Ground-state phase diagram of the Blume–Capel model on the Shastry–Sutherland lattice

The infinite Shastry–Sutherland lattice has sites (1,−2), (−2,−1), (2,1), (−1,2), repeated with periods (6,0) and (0,6), with metric R² = x² + y². Each site has a spin S = 0 or ±1, and H = Σ J SᵢSⱼ + Σ D Sᵢ², counting each pair once, with couplings labelled by symmetry class.

class | R² | example | pairs per site
1 | 8 | (4,−1) to (2,1) | 1/2
2 | 10 | (2,1) to (−1,2) | 2

Bound the ground-state energy per site, E₀, for all real J₁, J₂ and D.

With spatial averages Q = ⟨S²⟩ and C = ⟨SᵢSⱼ⟩, the energy per site is E = DQ + (1/2)J₁C₁ + 2J₂C₂. An inequality that holds in every state of a small cluster can be averaged over all the cluster's symmetry images. That makes it a linear constraint on these moments in any configuration, periodic or not. Below, a, b, c, … are the values on a cluster's sites, in order, and brackets give the classes of their pairs.

On the pair a (4,−1), b (2,1) [in class 1], the integer N = a−b has ⟨N⟩ = 0 and ⟨N²⟩ = 2Q − 2C₁, so N(N−1) ≥ 0 gives L₁ = Q − C₁ ≥ 0.
On the triangle a (2,1), b (−1,2), c (1,4) [bc in class 1; ab, ac in 2], b² + c² − ab − ac + 2bc ≥ 0 in all 3³ states, so L₂ = Q + C₁ − C₂ ≥ 0.
On the sites of L₂, b² + c² + ab + ac + 2bc ≥ 0 in all 3³ states, so L₃ = Q + C₁ + C₂ ≥ 0.
On the sites of L₂, −ab − ac + bc ≥ −1 in all 3³ states, so L₄ = 1 + C₁ − 2C₂ ≥ 0.
On the sites of L₂, ab + ac + bc ≥ −1 in all 3³ states, so L₅ = 1 + C₁ + 2C₂ ≥ 0.
On the sites of L₂, 2a² + b² + c² − 3ab − 3ac + 2bc ≥ 0 in all 3³ states, so L₆ = 2Q + C₁ − 3C₂ ≥ 0.
On the sites of L₂, 2a² + b² + c² + 3ab + 3ac + 2bc ≥ 0 in all 3³ states, so L₇ = 2Q + C₁ + 3C₂ ≥ 0.

These, with the obvious 1 − Q ≥ 0, enclose a polytope with 6 vertices. As E is linear, its least value at a vertex bounds E₀ from below.

vertex | k with Lₖ = 0 | Q | C₁ | C₂ | E
I | 1, 4, 6 | 1 | 1 | 1 | (J₁ + 4J₂ + 2D)/2
II | 1, 5, 7 | 1 | 1 | −1 | (J₁ − 4J₂ + 2D)/2
III | 2, 3, 4, 5 | 1 | −1 | 0 | (2D − J₁)/2
IV | 1, 2, 3, 6, 7 | 0 | 0 | 0 | 0
V | 2, 4, 6 | 2/3 | −1/3 | 1/3 | (4J₂ + 4D − J₁)/6
VI | 3, 5, 7 | 2/3 | −1/3 | −1/3 | (4D − J₁ − 4J₂)/6

Periodic structures realize these:
I: S = −1 everywhere.
II: S = −1 where x ≡ 0 mod 2; otherwise S = +1 (4-site cell).
III: S = −1 where y ≡ 2 mod 3; otherwise S = +1 (4-site cell).
IV: S = 0 everywhere.
V: S = −1 where y ≡ 1, 2, 5, 16 mod 18; S = +1 for 7, 10, 11, 14; otherwise S = 0 (12-site cell).
VI: S = −1 where y ≡ 1, 5 mod 9; S = +1 for 4, 8; otherwise S = 0 (12-site cell).

As all 6 are realized, the bound is always exact. A realized vertex is a ground state wherever no adjacent vertex (in brackets) is lower:
I: J₂ ≤ 0 (II), J₁ + 2J₂ ≤ 0 (III), J₁ + 4J₂ + 2D ≤ 0 (IV), 2J₁ + 4J₂ + D ≤ 0 (V).
II: J₂ ≥ 0 (I), 2J₂ ≥ J₁ (III), 4J₂ ≥ J₁ + 2D (IV), 4J₂ ≥ 2J₁ + D (VI).
III: J₁ + 2J₂ ≥ 0 (I), J₁ ≥ 2J₂ (II), J₁ ≥ 2D (IV), J₁ + 2J₂ ≥ D (V), J₁ ≥ 2J₂ + D (VI).
IV: J₁ + 4J₂ + 2D ≥ 0 (I), J₁ + 2D ≥ 4J₂ (II), 2D ≥ J₁ (III), 4J₂ + 4D ≥ J₁ (V), 4D ≥ J₁ + 4J₂ (VI).
V: 2J₁ + 4J₂ + D ≥ 0 (I), D ≥ J₁ + 2J₂ (III), J₁ ≥ 4J₂ + 4D (IV).
VI: 2J₁ + D ≥ 4J₂ (II), 2J₂ + D ≥ J₁ (III), J₁ + 4J₂ ≥ 4D (IV).

The last table starts from the box in which each moment has its own range, and admits the Lₖ by cluster size. It counts the region's vertices and those that a structure realizes. The searches whose results were kept took 0.03 s, with candidate clusters and inequalities already listed.

inequalities | vertices | realized | relative volume
none | 8 | 2 | 5.14
up to 2 sites | 8 | 2 | 3.86
up to 3 sites | 6 | 6 | 1.00